Seven quantum particles joined as a network of 11 bonds: bounds from springs

Seven distinguishable particles of mass 1 move in the two-dimensional continuum at zero total momentum. They are bonded along 14, 15, 23, 24, 25, 36, 37, 45, 47, 56, 67, and H = Σpᵢ²/2mᵢ + Σ_bonds v(r), with ħ = 1. Bound the ground-state energy E for v = −1/r and v = r⁶.

Bounds are rounded outwards (lower ones down, upper ones up), and the constants in their formulas in the safe direction. Percentages come from the printed numbers.

If the kinetic energy is at least Σap², with each p conjugate to its bond, then E is at least the sum of the lowest levels e(a) of ap² + v. The naive split divides each particle's 1/2m equally among its bonds. Any springs kr²/2 on the bonds give a split that wastes nothing: if their ground state has ⟨r²⟩ = D on a bond, then a = kD²/2 and p = Σₗ⟨rₗ·r⟩pₗ/⟨r²⟩ (optimized Hall–Post). In the tables D, a and e are rounded down in turn, and sums count each bond of a row. For k = 1 the normal modes' z = ω² solve (z² − 5z + 5)(z² − 8z + 14)(z² − 9z + 19) = 0, and are 1.38, 2.59, 3.38, 3.62, 5.41, 5.62, so Σω = ΣD ≈ 11.22.
bonds | naive a | D | a
14, 15 | 1/4 + 1/8 = 3/8 | 1.06864 | 0.57099
23 | 1/6 + 1/6 = 1/3 | 1.06617 | 0.56835
24, 25 | 1/6 + 1/8 = 7/24 | 0.98619 | 0.48628
36, 37 | 1/6 + 1/6 = 1/3 | 1.02324 | 0.52351
45 | 1/8 + 1/8 = 1/4 | 0.91116 | 0.41510
47, 56 | 1/8 + 1/6 = 7/24 | 1.03407 | 0.53465
67 | 1/6 + 1/6 = 1/3 | 1.02017 | 0.52037

For v = −1/r, scaling gives e(a) = −1/a. The best springs obey k ∝ 1/D^(3/2), solved by iteration (0.06 s) and rounded.
bond | naive e | e at k = 1 | tuned k | D | a | e
14 (×2) | −2.667 | −1.752 | 0.69 | 1.2542 | 0.5426 | −1.843
23 | −3.000 | −1.760 | 0.7 | 1.2372 | 0.5357 | −1.867
24 (×2) | −3.429 | −2.057 | 0.87 | 1.0731 | 0.5009 | −1.997
36 (×2) | −3.000 | −1.911 | 0.76 | 1.1746 | 0.5242 | −1.908
45 | −4.000 | −2.410 | 1 | 0.9775 | 0.4777 | −2.094
47 (×2) | −3.429 | −1.871 | 0.76 | 1.1738 | 0.5235 | −1.911
67 | −3.000 | −1.922 | 0.77 | 1.1637 | 0.5213 | −1.919
Summing over bonds gives E ≥ −35.050 (naive), −21.274 (k = 1) and −21.198 (tuned k). Parabolas α + 1.14 kr²/2 that touch v lie above it, so envelope theory gives Σα + Σω ≤ −15.875 + 9.908 × √1.14, and E ≤ −5.296. A Gaussian with variances sD has ⟨H⟩ ≤ 2.4769/s − 12.840/√s, so E ≤ −16.640 at s = 0.149. Write it as exp(−ρ²/4s). Any function of this hyperradius ρ sees at most −0.82564∇² − 41.629/ρ in 12 dimensions, the operator that reproduces those terms, so E ≤ −17.346.
Thus −21.198 ≤ E ≤ −17.346. Relative to the best upper bound, the three splits fall short by 102%, 23% and 22%, and the envelope misses by 69%. Tuning the springs closes 2% of the gap left at k = 1.

For v = r⁶, scaling gives e(a) ≥ 2.60938 a^(3/4). The best springs obey k ∝ D², solved by iteration (0.07 s) and rounded.
bond | naive e | e at k = 1 | tuned k | D | a | e
14 (×2) | 1.250 | 1.7139 | 1 | 1.08303 | 0.58647 | 1.7487
23 | 1.144 | 1.7080 | 1 | 1.08183 | 0.58517 | 1.7458
24 (×2) | 1.035 | 1.5195 | 0.91 | 1.02972 | 0.48244 | 1.5104
36 (×2) | 1.144 | 1.6059 | 0.94 | 1.05219 | 0.52033 | 1.5986
45 | 0.922 | 1.3494 | 0.8 | 0.96554 | 0.37290 | 1.2451
47 (×2) | 1.035 | 1.6315 | 0.96 | 1.06325 | 0.54264 | 1.6497
67 | 1.144 | 1.5987 | 0.94 | 1.05121 | 0.51936 | 1.5963
Summing over bonds gives E ≥ 12.138 (naive), 17.5977 (k = 1) and 17.6020 (tuned k). Parabolas α + 2.65 kr²/2 that touch v lie below it, so envelope theory gives Σα + Σω ≥ −5.910 + 10.902 × √2.65, and E ≥ 11.837. A Gaussian with variances sD has ⟨H⟩ ≤ 2.7256/s + 613.74 s³, so E ≤ 18.528 at s = 0.196. Functions of its hyperradius see at most −0.90854∇² + 0.22833 ρ⁶ in 12 dimensions, so E ≤ 18.215.
Thus 17.6020 ≤ E ≤ 18.215. Relative to the best upper bound, the three splits fall short by 33%, 3.4% and 3.4%, and the envelope misses by 35%. Tuning the springs closes under 1% of the gap left at k = 1.